Ground-state energy of soft matter in the plane with the dome-shaped repulsion max(0, 1 − (r/1.6)²)²

Identical classical particles lie in the plane at mean density 1, with the pair energy v(r) = max(0, 1 − (r/1.6)²)². They may coincide. Bound e₀, the infimum of the energy per particle e over all periodic configurations, with any cell and any number of particles in it.

Bounds are rounded outwards (lower ones down, upper ones up). Unless stated otherwise, gaps come from the printed bounds.

Poisson summation gives, for any smooth and rapidly falling radial h,
e = [ĥ(0) − h(0)]/2 + ½ Σ n (v − h)(r) + ½ Σ m ĥ(k),
where n is the mean number of partners at distance r, m ≥ 0 is the Bragg intensity at |k| > 0 (1 for each reciprocal vector of a lattice), and transforms use exp(−2πik·x). The first term is Cohn and Kumar's bound if h ≤ v and ĥ ≥ 0. Numerically v̂(0) = 2.681, and v̂ dips to −0.079 at k = 0.76, so h = v isn't allowed. The triangular crystal has its first Bragg shell at 1.075, and putting that at the dip would take (1.075/0.76)² = 2.0 particles per site.

The best trial crystal from a wider scan, and four of its rivals, with each pair on a site costing v(0) = 1. Both v and e use the unrounded r, and e covers all shells, with the tail bounded.
crystal | per site | first three r (n) on other sites | v(r) | e, at most
triangular | 2 | 1.52 (12), 2.632 (12), 3.039 (12) | 0.00958, 0, 0 | 0.55749496
square | 2 | 1.414 (8), 2 (8), 2.828 (8) | 0.0479, 0, 0 | 0.692
honeycomb | 1 | 0.877 (3), 1.52 (6), 1.755 (3) | 0.489, 0.00958, 0 | 0.763
square | 1 | 1 (4), 1.414 (4), 2 (4) | 0.371, 0.0479, 0 | 0.839
kagome | 1 | 0.931 (4), 1.612 (4), 1.861 (6) | 0.438, 0, 0 | 0.876

A certificate of degree 3. With x = 0.5πr² and y = πk²/0.5, the transform takes x, x², x³ times e⁻ˣ to 1 − y, 2 − 4y + y², 6 − 18y + 9y² − y³ times 0.5^(−1) e⁻ʸ. So
h = (0.9996 + 0.09755x + 0.2015x² − 0.0764x³) e⁻ˣ has
ĥ = 0.5^(−1) (1.04175 + 0.47165y − 0.4861y² + 0.0764y³) e⁻ʸ.
Interval arithmetic proves h ≤ v and ĥ ≥ 0. It's nearly tight at r = 0 (v = 1.000, h = 0.9996), r = 1.52 (v = 0.009506, h = 0.009439) and k = 0.77 (ĥ = 0.00012). With ĥ(0) = 2.0835 it gives e₀ ≥ 0.541.

Higher degrees, verified in the same way, with the best of five widths. Gaps are relative to the upper bound. The shells (uncertified) are the first with a weight over 0.001 in the relaxed optimum, the cheapest n, m ≥ 0 that obey Poisson's formula to that degree. No configuration need have them.
degree | x/πr² | r (n) | k (m) | lower bound | gap | seconds (for that width)
3 | 0.5 | 0 (0.98), 1.523 (12.4) | 0.771 (6.26) | 0.5429 | 2.6% | 0.03
7 | 0.5 | 0 (1), 1.52 (12), 2.714 (18.6) | 0.761 (6.03), 1.358 (9.31) | 0.55599 | 0.27% | 0.07
15 | 0.5 | 0 (1), 1.52 (12), 2.634 (12.1) | 0.76 (6), 1.317 (6.07) | 0.5574727 | 0.0040% | 0.1
27 | 0.5 | 0 (1), 1.52 (12), 2.633 (12) | 0.76 (6), 1.316 (6) | 0.55749463 | 5.9×10⁻⁵% | 0.2
41 | 0.5 | 0 (1), 1.52 (12), 2.633 (12) | 0.76 (6), 1.316 (6) | 0.55749463 | 5.9×10⁻⁵% | 0.5
So 0.55749463 ≤ e₀ ≤ 0.55749496.

The gap, from unrounded values, shell by shell in the best trial state:
shell | n or m | share of gap
r = 0 | 1 | under 0.1%
r = 1.52 | 12 | 72.0%
r = 2.632 | 12 | 1.3%
k = 0.76 | 6 | 23.6%
k = 1.316 | 6 | 1.0%
k = 1.52 | 6 | 0.5%
Farther shells supply 1.6%.

The last h also proves e₀ ≥ 1.05749463ρ − 0.5 at every density ρ. If no two particles are closer than r₀, h ≤ v is only needed beyond it, and degree 41 gives e ≥ 0.558239 for r₀ = 0.05. So no configuration that keeps all particles 0.05 apart can reach e₀.